Sums of squares for a spin-½ chain with YXY, XX, X and Z terms

Each site n ∈ ℤ has a spin ½, with Pauli matrices Xₙ, Yₙ, Zₙ, and

H = Σₙ [YₙXₙ₊₁Yₙ₊₂ + 0.5 XₙXₙ₊₁ − 1.5 Xₙ − Zₙ].

Bound the ground-state energy per site, e, by writing H as a constant plus squares.

Bounds are rounded outwards (lower ones down, upper ones up), but values after ≈ are rounded to the nearest. Gaps come from the printed numbers.

Term by term, e ≥ −4. Anticommuting terms do better: (Y₁X₂Y₃ − 1.5X₁ − Z₁)² = 4.25, which leaves 0.5X₁X₂, so e ≥ −√4.25 − 0.5 ≥ −2.562.

A square A†A has a nonnegative mean, and a Pauli string's lies in [−1, 1]. Write ≃ for equality once summed over translates.
A = 11 − 7X₃ − 6Z₃ + 3X₃X₄ + 6Y₁X₂Y₃ has A†A = 251 − 154X₃ − 132Z₃ − 42X₄ + 66X₃X₄ + 132Y₁X₂Y₃ ≃ 251 − 196X₁ − 132Z₁ + 66X₁X₂ + 132Y₁X₂Y₃.
The summand of H is then ≃ (1/132) A†A − 251/132 − (1/66) X₁, so e ≥ −251/132 − 1/66 = −23/12 ≈ −1.9167.

Matrix-product states of bond dimension χ give e ≤ −1.618 (χ = 2), −1.709 (χ = 4) and −1.710 (χ = 8 to 32). The best product state found has −1.535, which puts the correlation energy at about 0.175. Gaps to −1.710 below are fractions of that.

A semidefinite program finds the best squares built from all strings, of limited length, in a window of sites, with leftover terms of H bounded by their size:

most factors | most sites spanned | window | strings | e ≥ | gap | time
1 | 1 | 4 | 13 | −2.549 | 479% | 0.01 s
1 | 1 | 12 | 37 | −2.548 | 479% | 0.03 s
2 | 2 | 4 | 40 | −1.831 | 69% | 0.02 s
2 | 2 | 10 | 112 | −1.743 | 19% | 0.3 s
2 | 3 | 6 | 100 | −1.745 | 20% | 0.2 s
3 | 3 | 4 | 112 | −1.831 | 69% | 0.1 s
3 | 3 | 6 | 208 | −1.739 | 17% | 2 s
2 | 3 | 10 | 184 | −1.727 | 9.7% | 2 s

So −1.727 ≤ e ≤ −1.710. The lower bound comes from the row (2, 3, 10), by a separate certificate that is not printed. The row (2, 2, 10) falls from −1.743 to −1.770 when the squares may not use Yₙ anywhere, −1.760 without Zₙ, −1.756 without YₙYₙ₊₁, −1.755 without YₙXₙ₊₁, −1.755 without XₙYₙ₊₁, −1.754 without Xₙ, −1.748 without ZₙYₙ₊₁ and −1.748 without YₙZₙ₊₁. Other strings, which it uses no more than these, were not tested.

uncertified mean | best row's optimum | trial state
YₙXₙ₊₁Yₙ₊₂ | −0.430 | −0.361
XₙXₙ₊₁ | 0.223 | 0.251
Xₙ | 0.563 | 0.578
Zₙ | 0.564 | 0.609